A ladder of bounds on the lowest ¹A₁, ³B₂ and ¹B₂ levels of Li₂H⁵⁺ (equilateral triangle, R = 1 bohr)

Two electrons move in the continuum around fixed nuclei: Li(1), Li(2) and H form an equilateral triangle of side R, where R = 1. In atomic units Ĥ = h₁ + h₂ + 1/r₁₂, with h = −∇²/2 − 3/r_Li(1) − 3/r_Li(2) − 1/r_H. Energies omit the nuclear repulsion, 2·3/1 + 9/1 = 15. The point group is C2v, with Li(1) at (0, 0.50, −0.12), Li(2) at (0, −0.50, −0.12) and H at (0, 0, 0.74). In each of the sectors ¹A₁ (totally symmetric), ³B₂ (transforming like y) and ¹B₂, the levels are E₀ ≤ E₁ ≤ …, with each multiplet counted once. Enclose E₀.

Bounds are rounded outwards (lower ones and ρ down, upper ones up). Percentage gaps come from the printed numbers.

The simplest bound unites the centres. With the hydrogen-like g_A = −∇²/2 − 7/r_A, h = (3/7)g_Li(1) + (3/7)g_Li(2) + (1/7)g_H, so dropping the repulsion and filling each g's shells gives at least −49 for singlets (1s²) and −30.625 for triplets (1s 2s). The states of h below −2.06 are counted by the eigenvalues above 1 of its Birman–Schwinger kernel. Expanding that in 1518 Sturmians, with a bound on the rest, shows that eigenvalue number 14 is at most 0.945, so there are only 13: 6×a₁ + 3×b₂ + 3×b₁ + a₂. Gaussian orbitals |i⟩ approximate those, and 4×a₁ + 2×b₂ + a₂ + 2×b₁ more allow for correlation. Bounds on their residuals prove h ≥ Σ eᵢ|i⟩⟨i| − 2.06(1 − P), where P projects on all 22. These are the main ones used below, with their radius about the centre of charge, their mean inverse distance from each kind of centre (which shows where they sit) and their e:

orbital | √⟨r²⟩ | ⟨1/r_Li(1)⟩ | ⟨1/r_H⟩ | e
1a₁ | 0.644 | 2.06 | 1.12 | −9.283
1b₂ | 0.776 | 2.16 | 0.96 | −7.269
2a₁ | 1.04 | 1.06 | 1.65 | −4.841
3a₁ | 1.6 | 0.85 | 0.68 | −3.544
2b₂ | 1.7 | 0.81 | 0.77 | −2.921
3b₂ | 1.8 | 0.76 | 0.60 | −2.715

¹A₁ has 10·11/2 (a₁⊗a₁) + 5·6/2 (b₂⊗b₂) + 5·6/2 (b₁⊗b₁) + 2·3/2 (a₂⊗a₂) = 88 configurations. ³B₂ has 10·5 (a₁⊗b₂) + 5·2 (b₁⊗a₂) = 60 configurations. ¹B₂ has 10·5 (a₁⊗b₂) + 5·2 (b₁⊗a₂) = 60 configurations. Without repulsion a configuration has its bare energy, the sum of its e. A state with an electron outside P is only known to lie above −9.283 − 2.06 = −11.343, a ceiling on every bound from these orbitals. Bazley's projection restores part of the repulsion: by Cauchy–Schwarz, 1/r₁₂ is at least the operator that is (Q r₁₂ Q)⁻¹ on a set Q of configurations and 0 elsewhere, so that replacement lowers every level.

Alone in Q, a configuration is lifted by 1/⟨r₁₂⟩, which is less than its true ⟨1/r₁₂⟩, while the others stay at their bare energies. The lowest few are:

sector | configuration | bare | ⟨r₁₂⟩ | bare + 1/⟨r₁₂⟩ | ⟨1/r₁₂⟩
¹A₁ | (1a₁)² | −9.283 − 9.283 = −18.566 | 0.8234 | −17.35 | 1.61
¹A₁ | (1b₂)² | −7.269 − 7.269 = −14.538 | 0.9709 | −13.51 | 1.51
¹A₁ | 1a₁ 2a₁ | −9.283 − 4.841 = −14.124 | 1.082 | −13.20 | 1.19
¹A₁ | 1a₁ 3a₁ | −9.283 − 3.544 = −12.827 | 1.557 | −12.18 | 0.874
³B₂ | 1a₁ 1b₂ | −9.283 − 7.269 = −16.552 | 1.139 | −15.67 | 0.988
³B₂ | 1a₁ 2b₂ | −9.283 − 2.921 = −12.204 | 1.733 | −11.63 | 0.690
³B₂ | 1b₂ 2a₁ | −7.269 − 4.841 = −12.110 | 1.249 | −11.31 | 0.926
³B₂ | 1a₁ 3b₂ | −9.283 − 2.715 = −11.998 | 1.745 | −11.42 | 0.686
¹B₂ | 1a₁ 1b₂ | −9.283 − 7.269 = −16.552 | 0.6753 | −15.07 | 2.01
¹B₂ | 1a₁ 2b₂ | −9.283 − 2.921 = −12.204 | 1.721 | −11.62 | 0.769
¹B₂ | 1b₂ 2a₁ | −7.269 − 4.841 = −12.110 | 1.226 | −11.29 | 1.03
¹B₂ | 1a₁ 3b₂ | −9.283 − 2.715 = −11.998 | 1.734 | −11.42 | 0.747

With Q made of all configurations of the lowest orbitals (15 s in all), each sector's first two levels are bounded as follows:

orbitals | size of Q in ¹A₁ | E₀ ≥ | E₁ ≥ | size of Q in ³B₂ | E₀ ≥ | E₁ ≥ | size of Q in ¹B₂ | E₀ ≥ | E₁ ≥
1 | 1 | −17.352 | −14.538 | 0 | −16.552 | −12.204 | 0 | −16.552 | −12.204
2 | 2 | −17.289 | −14.124 | 1 | −15.675 | −12.204 | 1 | −15.072 | −12.204
3 | 4 | −17.280 | −13.417 | 2 | −15.675 | −12.204 | 2 | −15.066 | −12.204
4 | 5 | −17.275 | −13.416 | 2 | −15.675 | −12.204 | 2 | −15.066 | −12.204
6 | 12 | −17.245 | −13.393 | 4 | −15.651 | −12.204 | 4 | −15.041 | −12.204
9 | 18 | −17.239 | −13.368 | 13 | −15.644 | −11.622 | 13 | −15.000 | −11.612
13 | 34 | −17.234 | −13.366 | 21 | −15.643 | −11.621 | 21 | −14.999 | −11.612
17 | 55 | −17.187 | −13.312 | 38 | −15.614 | −11.596 | 38 | −14.943 | −11.587
22 | 88 | −17.150 | −13.253 | 60 | −15.596 | −11.577 | 60 | −14.843 | −11.562

For a normalized ψ of K symmetrized correlated Gaussians, λ = ⟨Ĥ⟩ is an upper bound and r = (Ĥ − λ)ψ is the residual. If λ < ρ ≤ E₁, then (Ĥ − E₀)(Ĥ − ρ) ≥ 0, which gives Temple's E₀ ≥ λ − ‖r‖²/(ρ − λ). Even with half its kinetic energy, h is certified to stay above −14. So with T the electrons' kinetic energy and any s > 0, Ĥ + c ≥ (T + s)/2 for c = 28 + s/2. Dividing the product by Ĥ + c discounts the residual's short wavelengths, and gives the weighted bound E₀ ≥ λ − μ(ρ + c)/(ρ − λ) for a certified μ ≥ 2⟨r|(T + s)⁻¹|r⟩. Both norms are rounded up far enough to cover the rounding of λ.

¹A₁ has ρ = −13.253, s = 5 and c = 30.5:

K | λ | ‖r‖² | μ | Temple's bound | weighted bound | seconds
4 | −16.991 | 27.0 | 0.174 | −24.22 | −17.794 | 0.2
8 | −17.051 | 19.2 | 0.0538 | −22.11 | −17.296 | 0.6
16 | −17.0690 | 9.58 | 0.0128 | −19.58 | −17.1269 | 1.2
32 | −17.07360 | 3.65 | 0.00156 | −18.029 | −17.08065 | 2.8
64 | −17.074150 | 1.47 | 0.000165 | −17.459 | −17.074895 | 7.9
128 | −17.0742075 | 0.605 | 1.69×10⁻⁵ | −17.233 | −17.0742838 | 24
256 | −17.0742129 | 0.333 | 2.45×10⁻⁶ | −17.1614 | −17.0742240 | 86

In the last row ρ − λ = 3.8212129, so the weighted bound subtracts 2.45×10⁻⁶·17.247/3.8212129 ≤ 0.0000111.

³B₂ has ρ = −11.577, s = 5 and c = 30.5:

K | λ | ‖r‖² | μ | Temple's bound | weighted bound | seconds
4 | −15.508 | 28.6 | 0.131 | −22.79 | −16.139 | 0.3
8 | −15.558 | 14.7 | 0.0366 | −19.26 | −15.732 | 0.6
16 | −15.5744 | 8.87 | 0.00752 | −17.80 | −15.6100 | 1.4
32 | −15.57714 | 2.98 | 0.00101 | −16.323 | −15.58192 | 3.1
64 | −15.577509 | 1.53 | 8.96×10⁻⁵ | −15.960 | −15.577933 | 8.1
128 | −15.5775393 | 0.588 | 1.02×10⁻⁵ | −15.725 | −15.5775876 | 25
256 | −15.5775423 | 0.360 | 2.46×10⁻⁶ | −15.6676 | −15.5775540 | 84

In the last row ρ − λ = 4.0005423, so the weighted bound subtracts 2.46×10⁻⁶·18.923/4.0005423 ≤ 0.0000117.

¹B₂ has ρ = −11.562, s = 5 and c = 30.5:

K | λ | ‖r‖² | μ | Temple's bound | weighted bound | seconds
4 | −14.590 | 28.7 | 0.169 | −24.07 | −15.647 | 0.3
8 | −14.650 | 20.6 | 0.0626 | −21.33 | −15.034 | 0.6
16 | −14.6730 | 8.43 | 0.0131 | −17.39 | −14.7528 | 1.2
32 | −14.6781 | 4.08 | 0.00200 | −15.99 | −14.6903 | 2.8
64 | −14.67885 | 1.61 | 0.000218 | −15.196 | −14.68018 | 7.6
128 | −14.678925 | 0.567 | 2.59×10⁻⁵ | −14.861 | −14.679083 | 24
256 | −14.6789336 | 0.408 | 4.03×10⁻⁶ | −14.810 | −14.6789581 | 82

In the last row ρ − λ = 3.1169336, so the weighted bound subtracts 4.03×10⁻⁶·18.938/3.1169336 ≤ 0.0000245.

Here are the lower bounds together. In brackets is each one's gap to the best upper bound, relative to the ionization energy (the ion's ground energy, from a separate trial function, less this level's upper bound: −9.281 + 17.074 = 7.793 for ¹A₁, −9.281 + 15.577 = 6.296 for ³B₂, −9.281 + 14.678 = 5.397 for ¹B₂).

method | ¹A₁ | ³B₂ | ¹B₂
united centres | −49 (410%) | −30.625 (239%) | −49 (636%)
bare | −18.566 (19%) | −16.552 (15%) | −16.552 (35%)
Bazley, one configuration | −17.352 (3.6%) | −15.675 (1.5%) | −15.072 (7.3%)
Bazley, 22 orbitals | −17.150 (0.97%) | −15.596 (0.29%) | −14.843 (3.0%)
Temple | −17.1614 (1.1%) | −15.6676 (1.4%) | −14.810 (2.4%)
weighted | −17.0742240 (0.00014%) | −15.5775540 (0.00019%) | −14.6789581 (0.00045%)
E₀ ∈ | [−17.0742240, −17.0742129] | [−15.5775540, −15.5775423] | [−14.6789581, −14.6789336]

³B₂ − ¹A₁ is in [1.4966589, 1.4966817], and the first row whose bound on ³B₂ proves that order is "bare". ¹B₂ − ¹A₁ is in [2.3952548, 2.3952904], and the first row whose bound on ¹B₂ proves that order is "bare". Adding 15 for the centres puts ¹A₁ above −2.075, at least 6.925 above separated ground-state Li²⁺ + Li²⁺ + H⁺ (−9/2 − 9/2 = −9). Adding 15 for the centres puts ³B₂ above −0.578, at least 8.422 above separated ground-state Li²⁺ + Li²⁺ + H⁺. The lowest triplet is ³B₂, as the same methods give ³A₁ ≥ −13.233, ³B₁ ≥ −12.733 and at least −11.343 in every other sector. The last trial functions have these means, which are not bounds (Σ runs over the electrons, and equivalent centres are averaged):

state | kinetic energy | r₁₂ | 1/r₁₂ | Σ1/r_Li(1) | Σ1/r_H
¹A₁ | 7.994 | 0.922 | 1.382 | 4.037 | 2.231
³B₂ | 10.589 | 1.17 | 0.954 | 4.176 | 2.067
¹B₂ | 9.377 | 0.772 | 1.735 | 3.950 | 2.094